Raising a lower bound with cutting planes, one fixed square at a time: 6 electrons in 5 orbitals of morpholine with its C5–H14 bond stretched to 2.05 Å

Morpholine (C₄H₉NO, SMILES C1COCCN1, with its heavy atoms numbered from the left), with its C5–H14 bond stretched from 1.09 to 2.05 Å. Bond lengths in Å: C5–N 1.46. We keep 6 electrons in 5 atom-centred combinations of RHF/6-31G* orbitals, and freeze the other 42. They are 1 = sp(C5→N), 2 = sp(N→C5), 3 = sp(C5→H14), 4 = s(H14), 5 = sp(N).

Let a_p and b_p remove an up and a down electron from orbital p, and E_pq = a_p†a_q + b_p†b_q. Then H = Σ h_pq E_pq + ½ Σ (pq|rs) (E_pq E_rs − δ_qr E_ps) is defined by these rounded integrals, with h_pq = h_qp and (pq|rs) = (qp|rs) = (rs|pq). Any others are set to zero. That can drop small repulsion integrals, apart from their mean field, which we add to h. With that and the rounding, this H is only a model of the active space. Energies are in millihartree.
h11 = −2457, h22 = −2955, h33 = −2183, h44 = −1576, h55 = −2652, h12 = −488, h13 = −116, h14 = −7, h15 = −36, h23 = 20, h24 = 4, h25 = −167, h34 = −65, h35 = −30, h45 = 2
(11|11) = 792, (11|22) = 525, (11|33) = 587, (11|44) = 249, (11|55) = 377, (22|22) = 934, (22|33) = 369, (22|44) = 201, (22|55) = 651, (33|33) = 642, (33|44) = 306, (33|55) = 294, (44|44) = 629, (44|55) = 185, (55|55) = 716
(12|12) = 17, (13|13) = 55, (15|15) = 8, (23|23) = 3, (25|25) = 59, (34|34) = 9, (35|35) = 2
(11|12) = 27, (11|13) = 10, (11|14) = 4, (11|15) = −29, (11|24) = −3, (11|25) = 20, (11|34) = −28, (22|12) = 13, (22|13) = 8, (22|14) = 3, (22|23) = −21, (22|24) = −6, (22|25) = 35, (22|34) = −13, (22|45) = 3, (33|13) = 22, (33|15) = −18, (33|23) = 9, (33|25) = 15, (33|34) = −16, (33|35) = −7, (44|13) = 15, (44|14) = −4, (44|15) = −3, (44|23) = 5, (44|24) = 2, (44|25) = 8, (44|34) = −7, (44|35) = −4, (44|45) = 2, (55|12) = −8, (55|13) = 11, (55|14) = 2, (55|15) = 19, (55|23) = −14, (55|24) = −2, (55|25) = 34, (55|34) = −8, (55|35) = −2
(12|13) = 2, (12|15) = −3, (12|25) = 3, (12|35) = 2, (13|14) = −6, (13|15) = 3, (13|23) = −2, (13|25) = 6, (13|34) = 3, (13|35) = −4, (15|34) = 2, (25|35) = −2

E₀ is the lowest energy of this finite-basis H for 6 electrons with total spin 0. ⟨H⟩ is linear in the moments γ_pq = ⟨E_pq⟩ and Γ(pq|rs) = ⟨E_pq E_rs⟩ − δ_qr γ_ps, the spin-free one- and two-electron reduced density matrices (RDMs). As H is real, we can take the state to be real, with γ_pq = γ_qp and Γ(pq|rs) = Γ(rs|pq) = Γ(qp|sr). Minimizing ⟨H⟩ over all values of the moments that meet a chosen set of necessary conditions is a semidefinite program, and gives a lower bound (the variational 2-RDM method, or bootstrap).

Our operators are the excitations E_pq, the triplet excitations M_pq = √6 b_p†a_q, the singlet pairs S_pq = b_q a_p + b_p a_q, the triplet pairs T_pq = √6 a_q a_p, the hole pairs S† and T†, and c_p = √2 a_p and c†. The square roots only clear fractions. Averaging a state over all directions of its spin leaves γ and Γ unchanged, so we always do so, for trial states too. Then γ and Γ determine the averages of our operators' products. Normal ordering gives
⟨E_pq†E_rs⟩ = δ_pr γ_qs + Γ(qp|rs)

The N-representability conditions that we impose are:
- Sum rules, two for the number of electrons and one for the total spin: Σ γ_pp = 6, Σ_r Γ(pq|rr) = 5γ_pq and Σ_r Γ(pr|rq) = −γ_pq.
- Box bounds: 0 ≤ γ_pp ≤ 2, 0 ≤ Γ(pp|qq) ≤ 4, and any other γ is within ±1 and Γ within ±2.
- ⟨A†A⟩ ≥ 0 for each single operator A above.
- The square O†O has ⟨O†O⟩ ≥ 0 for every real combination O of the operators in a chosen basis, so that their moment matrix ⟨A†B⟩ is positive semidefinite. It has a block for each type of operator, and the constant 1 counts as type E. Complete blocks give the P (S, T), Q (S†, T†) and G (E, M) conditions.

This H is small enough to diagonalize, so we do that first. To make a trial state, we take the main kets of the exact lowest state, and optimize and round their amplitudes. This trial state, which we don't normalize, gives an upper bound. In its kets, pq creates the singlet pair a_p†b_q† + a_q†b_p†, and pp creates a_p†b_p†.
ψ = 200|12 34 55⟩ + 191|22 34 55⟩ + 141|11 34 55⟩ + 128|12 44 55⟩ + 112|22 44 55⟩ + 103|11 44 55⟩ + 97|22 33 55⟩ + 93|12 33 55⟩ + 63|11 33 55⟩ − 28|22 33 45⟩ − 21|12 33 45⟩ + 20|22 35 44⟩ + 16|12 35 44⟩ − 12|11 24 55⟩ − 11|11 33 45⟩ + 9|11 35 44⟩ + 9|13 24 55⟩ + 9|14 22 55⟩ − 9|24 33 55⟩ − 6|11 22 34⟩ − 5|11 22 44⟩ + 5|23 44 55⟩ + 4|11 23 45⟩ + 4|14 22 35⟩ − 4|14 33 55⟩ − 4|15 22 44⟩ − 4|33 44 55⟩ − 3|11 23 55⟩ + 3|13 44 55⟩ − 2|11 25 33⟩
Its energy is U ≈ −9558.787, and its correlation energy, counted from the determinant of its most occupied natural orbitals, is 64. The orbitals hold 0.88, 1.12, 0.94, 1.08 and 1.98 electrons. By the gap we mean U minus the lower bound, and by a gain or loss a rise or fall of the lower bound. We also solve with complete blocks beforehand, and use that bound and E₀ to judge our progress and decide when to stop.

We start with these operators in the basis:
Complete blocks: M, S, S†, T†
The bound is then −9593.3.

Instead of enlarging the basis, we now add cutting planes: single conditions ⟨O†O⟩ ≥ 0, in which O has up to 5 terms with fixed coefficients. The most violated cut on a few operators is the lowest eigenvector of their moment matrix at the minimizer. We also try 1 − θ times that matrix plus θ times the trial state's, which favours an O that nearly annihilates ψ. The eigenvectors are scaled and rounded to integers.

If the square averages to −v at the minimizer and to s in ψ, then moving the minimizer a fraction v/(v + s) of the way to ψ satisfies the cut. So its gain has the ceiling gap × v/(v + s). At each step we search all the operators, in the basis or not, for small sets that give a violated cut, and shortlist up to ten by cheap estimates that use ψ. We make their cuts for θ = 0, 0.5, 0.8 and 0.95, and discard any that the minimizer satisfies. We try the rest by solving again, and keep the best. Those that we show or work through are picked afterwards: the winner, and a random sample that favours cuts from the same set. Choices are made before rounding, and ties or very near ties are broken arbitrarily. Gains, losses and computed bounds follow from the rounded gaps, so a very small gain or loss shows as zero. Moments, matrix entries, weights and other diagnostics are each rounded from unrounded values, so they can disagree in the last digits, or show as zero when small. Numbers are computed in floating point unless they are called proved. Proved bounds are rounded outwards, and the windows between them come from the printed numbers, as do percentages. By the minimizer we mean the optimal moments, taken near their analytic centre if they aren't unique.

The dual solution is a certificate: it writes ⟨H⟩ as the bound plus nonnegative terms, such as weighted squares. A term's slack is its value in ψ, so the slacks add up to the gap and show where the bound, or ψ, falls short. In a tight certificate, an operator's square can therefore have a large weight only if the operator nearly annihilates ψ. A certificate's split into squares isn't unique, so squares that we quote in different places can come from different splits.

Step 1. The gap is 34.5. We try 18 cuts, and show 8.
Slack in each block or other part of the certificate, leaving out any that rounds to zero: M 11.2, S 2.3, S† 7.0, T† 14.0.
The minimizer has Γ(22|33) = 1.36 (1.07 in ψ). For A = E22, B = E33, C = E21 and D = E34,
⟨A†A⟩ = γ22 + Γ(22|22) = 1.584
⟨A†B⟩ = Γ(22|33) = 1.36, ⟨B†B⟩ = γ33 + Γ(33|33) = 1.16
⟨A†C⟩ = γ12 + Γ(12|22) = 1.490, ⟨B†C⟩ = Γ(12|33) = 0.86, ⟨C†C⟩ = γ11 + Γ(12|21) = 1.53
⟨A†D⟩ = Γ(22|34) = 0.93, ⟨B†D⟩ = γ34 + Γ(33|34) = 1.21, ⟨C†D⟩ = Γ(12|34) = 0.61, ⟨D†D⟩ = γ44 + Γ(34|43) = 1.78
In ψ, these entries are 1.663; 1.07, 1.13; 1.532, 0.913, 1.452; 0.94, 1.205, 0.79, 1.80.
θ | O | ⟨O†O⟩ | in ψ | ceiling | gain
0 | 4A − 4B − 2C + D | −6.5 | 2.9 | 23.9 | 14.8
0.5 | 5A − 4B − 3C + D | −8.8 | 2.7 | 26.4 | 18.0
0.8 | 5A − 4C − 3B + D | −6.3 | 1.2 | 29.0 | 20.4
0.95 | 7A − 6C − 3B + D | −8.0 | 1.4 | 29.4 | 18.9
0.8 | 7 E11 − 5 E12 + 2 E33 − 2 E44 − E34 | −6.0 | 2.3 | 24.9 | 11.1
0.5 | 4 E21 − 4 E22 + 2 E11 − 2 E44 + E33 | −7.6 | 3.1 | 24.5 | 13.3
0.95 | 12 E21 − 11 E22 + 3 E11 − 2 E44 | −4.8 | 4.5 | 17.8 | 1.8
0 | 4 E22 − 3 E33 − 2 E21 | −4.3 | 3.3 | 19.5 | 10.0
We keep the square of 5 E22 − 4 E21 − 3 E33 + E34. The operator E21 − 0.9 E22 takes an electron from the antibonding combination of sp(C5→N) and sp(N→C5), φ1 − 0.9φ2 (where φ_p is orbital p), which holds only 0.019 electrons. So its square averages to only 0.043 in ψ, against 1.5 for E21 alone.

Step 2. The gap is 14.11. We try 18 cuts, and show 6.
Terms with most slack, taking at most one from each block: the square of E22 − 0.8 E21 − 0.6 E33 + 0.2 E34 with weight 118 has 5.4; the square of M42 − 0.99 M41 − 0.36 M21 + 0.21 M24 + … with weight 24 has 1.7.
The minimizer has Γ(15|51) = −0.900 (−0.876 in ψ; coefficient 8 in ⟨H⟩, counting every term with this moment) and Γ(15|22) = −0.06 (−0.01 in ψ; coefficient 0 in ⟨H⟩). For A = E51, B = E22 and C = E33,
⟨A†A⟩ = γ11 + Γ(15|51) = 0.0091
⟨A†B⟩ = Γ(15|22) = −0.058, ⟨B†B⟩ = γ22 + Γ(22|22) = 1.60
⟨A†C⟩ = Γ(15|33) = 0.022, ⟨B†C⟩ = Γ(22|33) = 1.14, ⟨C†C⟩ = γ33 + Γ(33|33) = 1.16
In ψ, these entries are 0.0060; −0.009, 1.66; −0.001, 1.07, 1.13.
θ | O | ⟨O†O⟩ | in ψ | ceiling | gain
0 | 6A + B − C | −0.15 | 0.77 | 2.30 | 0.04
0.5 | 10A + B − C | −0.21 | 1.1 | 2.26 | 0.02
0.5 | 12 E44 − 9 E33 − 7 E43 + 5 E34 − 3 E11 | −6.3 | 2.4 | 10.2 | 1.37
0 | 32 E51 + 6 E44 − 5 E11 | −6.0 | 24 | 2.82 | 0.06
0.8 | 30 E51 − 21 E52 + 7 E53 − E25 − E31 | −1.1 | 1.3 | 6.5 | 0.00
0.5 | 10 E51 − 6 E52 − E33 + E44 | −1.4 | 0.90 | 8.6 | 0.22
We keep the square of 12 E44 − 9 E33 − 7 E43 + 5 E34 − 3 E11. The operator E44 − 1.1 E43 takes an electron from the antibonding combination of s(H14) and sp(C5→H14), φ4 − 1.1φ3, which holds only 0.16 electrons. So its square averages to only 0.49 in ψ, against 1.4 for E44 alone.

Step 3. The gap is 12.74. We try 16 cuts, and show 7.
Slack by part: cuts 4.2, M 3.5, S 0.5, S† 2.2, T† 2.3.
The minimizer has Γ(22|45) = −0.26 (−0.13 in ψ; coefficient 6 in ⟨H⟩) and Γ(11|22) = 0.600 (0.578 in ψ). For A = E11, B = E22, C = E21, D = E12 and F = E45,
⟨A†A⟩ = γ11 + Γ(11|11) = 1.1905
⟨A†B⟩ = Γ(11|22) = 0.5998, ⟨B†B⟩ = γ22 + Γ(22|22) = 1.6278
⟨A†C⟩ = Γ(11|12) = 0.4180, ⟨B†C⟩ = γ12 + Γ(12|22) = 1.52055, ⟨C†C⟩ = γ11 + Γ(12|21) = 1.4804
⟨A†D⟩ = γ12 + Γ(11|12) = 1.3871, ⟨B†D⟩ = Γ(12|22) = 0.5515, ⟨C†D⟩ = Γ(12|12) = 0.3885, ⟨D†D⟩ = γ22 + Γ(12|21) = 1.6992
⟨A†F⟩ = Γ(11|45) = −0.0583, ⟨B†F⟩ = Γ(22|45) = −0.2566, ⟨C†F⟩ = Γ(12|45) = −0.072, ⟨D†F⟩ = Γ(12|54) = −0.215, ⟨F†F⟩ = γ55 + Γ(45|54) = 0.96
In ψ, these entries are 1.1898; 0.57835, 1.6632; 0.41808, 1.5316, 1.4523; 1.3927, 0.55696, 0.4038, 1.6894; −0.0785, −0.1292, −0.0877, −0.1123, 0.934.
θ | O | ⟨O†O⟩ | in ψ | ceiling | gain
0 | 7A − 7B + 6C − 5D − 2F | −3.6 | 3.5 | 6.5 | 0.80
0.5 | 11A − 11B + 10C − 8D − 2F | −8.0 | 3.4 | 8.9 | 1.47
0.8 | 18A − 18B + 17C − 13D − 2F | −15 | 4.0 | 10.1 | 1.74
0.95 | 22A − 22B + 21C − 16D − F | −8.4 | 4.1 | 8.6 | 0.89
0.8 | 15 E11 − 15 E22 + 14 E21 − 11 E12 + 2 E35 | −16 | 3.2 | 10.6 | 2.76
0.5 | 17 E53 − 5 E12 − 5 E22 + 4 E11 + 4 E33 | −5.8 | 3.8 | 7.7 | 1.34
0 | 13 E53 − 5 E22 + 4 E33 − E12 | −3.1 | 6.5 | 4.1 | 0.67
We keep the square of 15 E11 − 15 E22 + 14 E21 − 11 E12 + 2 E35. The operator E12 − 1.1 E11 takes an electron from the antibonding combination of sp(N→C5) and sp(C5→N), φ2 − 1.1φ1, which holds only 0.019 electrons. So its square averages to only 0.065 in ψ, against 1.7 for E12 alone.

Step 4. The gap is 9.98. We try 20 cuts, and show 8.
Terms with most slack: the square of E22 − 0.8 E21 − 0.6 E33 + 0.2 E34 with weight 48 has 2.2; the square of E44 − 0.75 E33 − 0.58 E43 + 0.42 E34 + … with weight 84 has 1.4; the square of E11 − E22 + 0.93 E21 − 0.73 E12 + … with weight 66 has 0.9.
The minimizer has Γ(15|33) = 0.04 (0.00 in ψ; coefficient −36 in ⟨H⟩) and Γ(15|51) = −0.883 (−0.876 in ψ; coefficient 8 in ⟨H⟩). For A = E51, B = E33, C = E22, D = E31 and F = E55,
⟨A†A⟩ = γ11 + Γ(15|51) = 0.00462
⟨A†B⟩ = Γ(15|33) = 0.0352, ⟨B†B⟩ = γ33 + Γ(33|33) = 1.187
⟨A†C⟩ = Γ(15|22) = −0.022, ⟨B†C⟩ = Γ(22|33) = 1.16, ⟨C†C⟩ = γ22 + Γ(22|22) = 1.64
⟨A†D⟩ = Γ(13|51) = −0.0369, ⟨B†D⟩ = γ13 + Γ(13|33) = 0.06, ⟨C†D⟩ = Γ(13|22) = 0.05, ⟨D†D⟩ = γ11 + Γ(13|31) = 0.434
⟨A†F⟩ = γ15 + Γ(15|55) = −0.015, ⟨B†F⟩ = Γ(33|55) = 1.92, ⟨C†F⟩ = Γ(22|55) = 2.19, ⟨D†F⟩ = Γ(13|55) = 0.09, ⟨F†F⟩ = γ55 + Γ(55|55) = 3.93
In ψ, these entries are 0.00602; −0.0006, 1.131; −0.009, 1.07, 1.66; −0.0469, 0.057, 0.05, 0.450; −0.006, 1.85, 2.22, 0.08, 3.95.
θ | O | ⟨O†O⟩ | in ψ | ceiling | gain
0 | 13A − 3B + C + D + F | −1.4 | 2.5 | 3.6 | 0.12
0.5 | 26A + 3D − 3B + C + F | −4.2 | 2.6 | 6.2 | 0.26
0.8 | 40A + 4D − 2B + C | −3.7 | 2.6 | 5.9 | 0.08
0.95 | 40A + 4D + C − B | −1.6 | 1.7 | 4.8 | 0.02
0.8 | 30 E51 − 18 E52 + 3 E44 − 2 E11 − E21 | −10 | 2.3 | 8.1 | 0.43
0.8 | 17 E51 − 10 E52 − E11 + E44 | −2.0 | 0.54 | 7.9 | 0.36
0 | 9 E51 − 6 E52 − 3 E33 + 2 E44 + E34 | −2.6 | 2.8 | 4.8 | 0.18
0.5 | 10 E51 − 6 E52 − E33 + E44 | −1.7 | 0.90 | 6.5 | 0.30
We keep the square of 30 E51 − 18 E52 + 3 E44 − 2 E11 − E21. The operator E51 − 0.9 E52 takes an electron from the antibonding combination of sp(C5→N) and sp(N→C5), φ1 − 0.9φ2, which holds only 0.019 electrons. So its square averages to only 0.0021 in ψ, against 0.0060 for E51 alone.

Step 5. The gap is 9.55. We try 11 cuts, and show 6.
The minimizer has Γ(22|33) = 1.16 (1.07 in ψ). For A = E22, B = E21, C = E33 and D = E34,
⟨A†A⟩ = γ22 + Γ(22|22) = 1.64666
⟨A†B⟩ = γ12 + Γ(12|22) = 1.5221, ⟨B†B⟩ = γ11 + Γ(12|21) = 1.4657
⟨A†C⟩ = Γ(22|33) = 1.1553, ⟨B†C⟩ = Γ(12|33) = 0.9395, ⟨C†C⟩ = γ33 + Γ(33|33) = 1.180
⟨A†D⟩ = Γ(22|34) = 0.8677, ⟨B†D⟩ = Γ(12|34) = 0.704, ⟨C†D⟩ = γ34 + Γ(33|34) = 1.178, ⟨D†D⟩ = γ44 + Γ(34|43) = 1.78
In ψ, these entries are 1.6632; 1.5316, 1.452; 1.0708, 0.913, 1.131; 0.937, 0.787, 1.205, 1.80.
θ | O | ⟨O†O⟩ | in ψ | ceiling | gain
0 | 23A − 18B − 12C + 4D | −2.6 | 21 | 1.05 | 0.18
0.5 | 7A − 6B − 3C + D | −0.074 | 1.4 | 0.48 | 0.03
0.5 | 9 E22 − 7 E11 − 7 E21 + 6 E12 − 3 E33 | −3.7 | 1.1 | 7.4 | 2.41
0 | 24 E44 − 18 E33 − 12 E43 + 10 E34 − 7 E11 | −5.1 | 17 | 2.20 | 0.08
0 | 13 E51 − 6 E52 − E11 + E44 | −0.036 | 0.57 | 0.57 | 0.01
0 | 8 E13 + 8 E24 + 5 E23 + 4 E14 | −0.70 | 2.6 | 2.03 | 0.07
We keep the square of 9 E22 − 7 E11 − 7 E21 + 6 E12 − 3 E33. The operator E11 − 0.9 E12 takes an electron from the antibonding combination of sp(C5→N) and sp(N→C5), φ1 − 0.9φ2, which holds only 0.019 electrons. So its square averages to only 0.051 in ψ, against 1.2 for E11 alone.

Step 6. The gap is 7.14. We try 13 cuts, and show 6.
Slack by part: cuts 2.6, M 0.4, S 1.5, S† 1.2, T† 1.4.
Terms with most slack: the square of E22 − 0.78 E11 − 0.78 E21 + 0.67 E12 + … with weight 100 has 1.3; the square of S13 − 0.55 S23 − 0.12 S24 + 0.08 S22 + … with weight 64 has 1.2; the square of E11 − E22 + 0.93 E21 − 0.73 E12 + … with weight 52 has 0.7.
The minimizer has Γ(24|42) = −0.67 (−0.62 in ψ; coefficient 0 in ⟨H⟩). For A = E24, B = E14 and C = E13,
⟨A†A⟩ = γ44 + Γ(24|42) = 0.4044
⟨A†B⟩ = Γ(14|42) = −0.5068, ⟨B†B⟩ = γ44 + Γ(14|41) = 0.6767
⟨A†C⟩ = Γ(13|42) = −0.4173, ⟨B†C⟩ = γ34 + Γ(13|41) = 0.453, ⟨C†C⟩ = γ33 + Γ(13|31) = 0.5045
In ψ, these entries are 0.4556; −0.5221, 0.624; −0.416, 0.4655, 0.507.
θ | O | ⟨O†O⟩ | in ψ | ceiling | gain
0 | 8A + 4B + 3C | −0.34 | 1.5 | 1.32 | 0.05
0.5 | 7A + 4B + 2C | −0.16 | 0.90 | 1.08 | 0.02
0.5 | 11 E22 − 10 E21 − 5 E33 + 2 E34 | −0.48 | 4.1 | 0.75 | 0.04
0 | 9 E22 − 7 E21 − 6 E53 − 5 E33 + 2 E34 | −1.3 | 3.3 | 2.02 | 0.18
0.5 | 16 E31 − 9 E32 + 5 E42 − E33 | −1.9 | 4.5 | 2.12 | 0.12
0.5 | 7 E31 − 4 E32 + 2 E42 | −0.23 | 0.90 | 1.45 | 0.05
We keep the square of 9 E22 − 7 E21 − 6 E53 − 5 E33 + 2 E34. To see why E21 and E22 go together, note that E21|12 34 55⟩ = E22|22 34 55⟩ and E21|13 24 55⟩ = −0.5 E22|22 34 55⟩. In ψ, |12 34 55⟩, |13 24 55⟩ and |22 34 55⟩ have amplitudes 200, 9 and 191, so they cancel in E21 − E22. Its square averages to 0.052 in ψ, against 1.5 for E21 alone.

Step 7. The gap is 6.96. We try 14 cuts, and show 6.
The minimizer has Γ(13|31) = −0.455 (−0.432 in ψ; coefficient 55 in ⟨H⟩) and γ11 = 0.859 (0.882 in ψ). For A = E31, B = E32 and C = E42,
⟨A†A⟩ = γ11 + Γ(13|31) = 0.4034
⟨A†B⟩ = γ12 + Γ(13|32) = 0.4998, ⟨B†B⟩ = γ22 + Γ(23|32) = 0.6527
⟨A†C⟩ = Γ(13|42) = −0.4163, ⟨B†C⟩ = Γ(23|42) = −0.454, ⟨C†C⟩ = γ22 + Γ(24|42) = 0.475
In ψ, these entries are 0.45043; 0.5144, 0.6145; −0.41587, −0.4661, 0.4987.
θ | O | ⟨O†O⟩ | in ψ | ceiling | gain
0 | 8A − 4B + 3C | −0.54 | 1.5 | 1.84 | 0.13
0.5 | 7A − 4B + 2C | −0.27 | 0.90 | 1.61 | 0.07
0.8 | 8A − 5B + 2C | −0.19 | 1.0 | 1.11 | 0.02
0.95 | 33 E22 − 17 E21 − 17 E33 − 14 E44 + 11 E12 | −11 | 3.6 | 5.2 | 0.68
0.5 | 7 E24 + 4 E14 + 2 E13 | −0.22 | 0.90 | 1.37 | 0.05
0 | 17 E31 − 8 E32 + 7 E42 − E33 | −3.0 | 6.9 | 2.11 | 0.17
We keep the square of 33 E22 − 17 E21 − 17 E33 − 14 E44 + 11 E12. The sum E33 + E44 counts the electrons in sp(C5→H14) and s(H14) together, and that number fluctuates much less than its parts: its variance is 0.017 in ψ, against 0.24 for E44 alone.

Step 8. The gap is 6.28. We try 16 cuts, and show 6.
The minimizer has Γ(24|42) = −0.645 (−0.621 in ψ; coefficient 0 in ⟨H⟩). For A = E24, B = E14 and C = E13,
⟨A†A⟩ = γ44 + Γ(24|42) = 0.4289
⟨A†B⟩ = Γ(14|42) = −0.5157, ⟨B†B⟩ = γ44 + Γ(14|41) = 0.6477
⟨A†C⟩ = Γ(13|42) = −0.4238, ⟨B†C⟩ = γ34 + Γ(13|41) = 0.4468, ⟨C†C⟩ = γ33 + Γ(13|31) = 0.5026
In ψ, these entries are 0.4556; −0.5221, 0.624; −0.416, 0.466, 0.507.
θ | O | ⟨O†O⟩ | in ψ | ceiling | gain
0 | 9A + 5B + 3C | −0.44 | 1.6 | 1.35 | 0.10
0.5 | 8A + 5B + 2C | −0.23 | 1.0 | 1.17 | 0.05
0 | 25 E22 − 22 E21 − 21 E11 + 17 E12 − 6 E33 | −3.4 | 4.0 | 2.89 | 0.09
0.5 | 21 E11 + 21 E21 − 20 E22 − 14 E12 − 3 E43 | −10 | 4.2 | 4.4 | 0.30
0.8 | 10 E24 + 7 E14 + 2 E13 − E31 − E42 | −0.23 | 1.5 | 0.83 | 0.01
0.5 | 10 E31 − 6 E32 + 3 E42 − E35 − E45 | −0.44 | 1.7 | 1.29 | 0.05
We keep the square of 21 E11 + 21 E21 − 20 E22 − 14 E12 − 3 E43. Note that E11|11 34 55⟩ = E12|12 34 55⟩. These kets have amplitudes 141 and 200 in ψ, so they cancel in E11 − 0.7 E12. Its square averages to 0.068 in ψ, against 1.2 for E11 alone.

Step 9. The gap is 5.98. We try 14 cuts, and show 6.
The minimizer has Γ(24|42) = −0.649 (−0.621 in ψ; coefficient 0 in ⟨H⟩) and Γ(13|24) = 0.029 (0.003 in ψ; coefficient 0 in ⟨H⟩). For A = E24, B = E14, C = E13, D = E31 and F = E42,
⟨A†A⟩ = γ44 + Γ(24|42) = 0.4259
⟨A†B⟩ = Γ(14|42) = −0.5163, ⟨B†B⟩ = γ44 + Γ(14|41) = 0.6512
⟨A†C⟩ = Γ(13|42) = −0.4137, ⟨B†C⟩ = γ34 + Γ(13|41) = 0.4538, ⟨C†C⟩ = γ33 + Γ(13|31) = 0.496
⟨A†D⟩ = Γ(13|24) = 0.0288, ⟨B†D⟩ = Γ(13|14) = −0.002, ⟨C†D⟩ = Γ(13|13) = −0.013, ⟨D†D⟩ = γ11 + Γ(13|31) = 0.426
⟨A†F⟩ = Γ(24|24) = −0.014, ⟨B†F⟩ = Γ(14|24) = 0.001, ⟨C†F⟩ = Γ(13|24) = 0.029, ⟨D†F⟩ = Γ(13|42) = −0.414, ⟨F†F⟩ = γ22 + Γ(24|42) = 0.48
In ψ, these entries are 0.4556; −0.5221, 0.6242; −0.4159, 0.4655, 0.507; 0.0033, 0.003, −0.001, 0.450; −0.002, −0.002, 0.003, −0.416, 0.50.
θ | O | ⟨O†O⟩ | in ψ | ceiling | gain
0 | 16A + 9B + 5C − 4D − 3F | −1.3 | 6.2 | 1.04 | 0.01
0.5 | 8A + 5B + 2C − D − F | −0.16 | 1.1 | 0.76 | 0.01
0.95 | 18 E22 − 16 E21 − 15 E11 + 12 E12 − 3 E33 | −0.22 | 1.0 | 1.08 | 0.00
0 | 32 E53 − 13 E22 + 8 E33 + 6 E21 − 3 E12 | −3.2 | 3.8 | 2.73 | 0.07
0.8 | 40 E53 − 7 E22 + 6 E33 − 3 E12 | −0.88 | 2.4 | 1.60 | 0.00
0.5 | 17 E24 + 11 E14 + 4 E13 − E31 | −0.018 | 4.7 | 0.02 | 0.00
We keep the square of 32 E53 − 13 E22 + 8 E33 + 6 E21 − 3 E12. Since E53 puts an electron into the nearly full sp(N), it nearly annihilates ψ, and its square averages to only 0.022 there.

Step 10. The gap is 5.91. We try 12 cuts, and show 6.
The minimizer has Γ(22|33) = 1.096 (1.071 in ψ) and Γ(11|22) = 0.584 (0.578 in ψ). For A = E22, B = E21, C = E11, D = E12 and F = E33,
⟨A†A⟩ = γ22 + Γ(22|22) = 1.67795
⟨A†B⟩ = γ12 + Γ(12|22) = 1.52877, ⟨B†B⟩ = γ11 + Γ(12|21) = 1.4454
⟨A†C⟩ = Γ(11|22) = 0.58383, ⟨B†C⟩ = Γ(11|12) = 0.41342, ⟨C†C⟩ = γ11 + Γ(11|11) = 1.18204
⟨A†D⟩ = Γ(12|22) = 0.55792, ⟨B†D⟩ = Γ(12|12) = 0.40161, ⟨C†D⟩ = γ12 + Γ(11|12) = 1.38427, ⟨D†D⟩ = γ22 + Γ(12|21) = 1.6927
⟨A†F⟩ = Γ(22|33) = 1.0957, ⟨B†F⟩ = Γ(12|33) = 0.9076, ⟨C†F⟩ = Γ(11|33) = 0.7922, ⟨D†F⟩ = Γ(12|33) = 0.9076, ⟨F†F⟩ = γ33 + Γ(33|33) = 1.143
In ψ, these entries are 1.66321; 1.53158, 1.45226; 0.57835, 0.41808, 1.1898; 0.55696, 0.40380, 1.39270, 1.68936; 1.07084, 0.9129, 0.8062, 0.9129, 1.131.
θ | O | ⟨O†O⟩ | in ψ | ceiling | gain
0 | 20A − 17B − 16C + 13D − 5F | −1.5 | 2.3 | 2.33 | 0.07
0.5 | 24A − 21B − 20C + 16D − 5F | −2.0 | 2.2 | 2.81 | 0.05
0.8 | 28A − 25B − 24C + 19D − 5F | −2.0 | 2.5 | 2.63 | 0.02
0.95 | 18A − 16B − 15C + 12D − 3F | −0.51 | 1.0 | 2.00 | 0.01
0 | 35 E51 − 19 E52 + 3 E22 − 3 E33 + 2 E15 | −3.7 | 5.6 | 2.35 | 0.13
0 | 32 E51 − 17 E52 + 3 E22 − 3 E33 − 2 E25 | −3.3 | 5.2 | 2.29 | 0.12
We keep the square of 35 E51 − 19 E52 + 3 E22 − 3 E33 + 2 E15. Since E52 puts an electron into the nearly full sp(N), it nearly annihilates ψ, and its square averages to only 0.011 there.

Step 11. The gap is 5.78. We try 10 cuts, and show 5.
The minimizer has Γ(22|33) = 1.097 (1.071 in ψ) and Γ(12|34) = 0.815 (0.787 in ψ; coefficient 0 in ⟨H⟩). For A = E22, B = E21, C = E33 and D = E34,
⟨A†A⟩ = γ22 + Γ(22|22) = 1.6847
⟨A†B⟩ = γ12 + Γ(12|22) = 1.5326, ⟨B†B⟩ = γ11 + Γ(12|21) = 1.4418
⟨A†C⟩ = Γ(22|33) = 1.0967, ⟨B†C⟩ = Γ(12|33) = 0.90786, ⟨C†C⟩ = γ33 + Γ(33|33) = 1.142
⟨A†D⟩ = Γ(22|34) = 0.9141, ⟨B†D⟩ = Γ(12|34) = 0.815, ⟨C†D⟩ = γ34 + Γ(33|34) = 1.205, ⟨D†D⟩ = γ44 + Γ(34|43) = 1.79
In ψ, these entries are 1.6632; 1.5316, 1.452; 1.0708, 0.913, 1.131; 0.937, 0.787, 1.205, 1.80.
θ | O | ⟨O†O⟩ | in ψ | ceiling | gain
0 | 39A − 34B − 20C + 9D | −0.56 | 58 | 0.06 | 0.00
0 | 20 E22 − 17 E21 − 16 E11 + 13 E12 − 5 E33 | −2.0 | 2.3 | 2.69 | 0.13
0 | 24 E22 − 20 E21 − 15 E33 + 6 E34 + 2 E12 | −2.3 | 22 | 0.55 | 0.01
0 | 16 E24 + 10 E14 − 5 E54 + 4 E13 − E31 | −0.32 | 4.0 | 0.43 | 0.00
0.5 | 8 E24 + 6 E51 + 5 E14 + 2 E13 − 2 E54 | −0.018 | 1.0 | 0.10 | 0.00
We keep the square of 20 E22 − 17 E21 − 16 E11 + 13 E12 − 5 E33.

Steps 12 to 14, showing only what we keep:
step | gap | θ | O | ⟨O†O⟩ | in ψ | ceiling | gain
12 | 5.65 | 0 | 13 E11 + 7 E21 − 7 E55 − 4 E12 − E43 | −0.61 | 1.2 | 1.90 | 0.11
13 | 5.54 | 0 | 30 E53 − 7 E12 − 7 E22 + 6 E33 + 5 E11 | −1.3 | 4.6 | 1.22 | 0.03
14 | 5.51 | 0.5 | 28 E22 − 24 E21 − 23 E11 + 19 E12 − 6 E33 | −2.0 | 3.2 | 2.12 | 0.04

With 14 cuts, the bound is −9564.26 and the gap is 5.47. We stop here, because our limited search finds no candidate that gains much, though a wider one might. These are the cuts' weights in the final certificate, and what each is now worth:
step | gain when added | weight now | loss if removed now
1 | 20.4 | 0 | 0.00
2 | 1.37 | 0 | 0.00
3 | 2.76 | 0 | 0.00
4 | 0.43 | 0 | 0.00
5 | 2.41 | 0 | 0.00
6 | 0.18 | 0.041 | 0.00
7 | 0.68 | 0.12 | 0.71
8 | 0.30 | 0.014 | 0.02
9 | 0.07 | 0.013 | 0.00
10 | 0.13 | 0.072 | 0.29
11 | 0.13 | 0.19 | 0.17
12 | 0.11 | 0.28 | 0.12
13 | 0.03 | 0.044 | 0.03
14 | 0.04 | 0.040 | 0.04
Putting the cuts' terms into the basis instead (14 more operators), so that the solver can choose the coefficients, leaves a gap of 3.06.

For comparison, we can always take the most violated cut that we find, with θ = 0. To offset the factors √6, we divide the violations in blocks M, T and T† by 3 before comparing them. That gives these cuts and gaps: 4 E22 − 3 E11 − 3 E21 − 3 E33 + 3 E44 → 27.72; 4 E22 − 3 E33 − 2 E11 + 2 E12 − 2 E21 → 16.34; 8 E11 − 8 E22 + 7 E21 − 6 E12 + 3 E35 → 15.58; 7 E22 − 5 E21 − 5 E33 + 2 E34 → 14.21; 8 E51 − 5 E33 + 5 E44 − 3 E43 + 2 E34 → 14.01; 4 E22 − 3 E11 + 3 E12 − 3 E21 − 2 E33 → 9.98; 14 E22 − 10 E21 − 10 E53 − 8 E33 + 3 E34 → 9.49; 11 E11 − 11 E22 + 10 E21 − 8 E12 + 2 E35 → 8.61; 11 E31 − 5 E32 + 5 E42 − 2 E13 − 2 E24 → 8.49; 16 E22 − 13 E21 − 12 E11 + 10 E12 − 5 E33 → 7.01. After as many cuts, the search above had 5.78.

Completing every block, which gives all of P, Q and G, would leave a gap of 1.786. Adding the T1 and T2 conditions as well, ⟨O†O + OO†⟩ ≥ 0 for every cubic O, would leave 0.226.

The sum-of-squares certificate for the conditions that we chose, rounded to rational numbers and verified in exact arithmetic, proves E₀ ≥ −9564.26.

With the trial state, we have proved −9564.26 ≤ E₀ ≤ −9558.78, a window of 5.48, or 8.6% of ψ's correlation energy. Our earlier diagonalization gave E₀ ≈ −9559.00, so the lower bound is off by 5.26 and the upper by 0.22.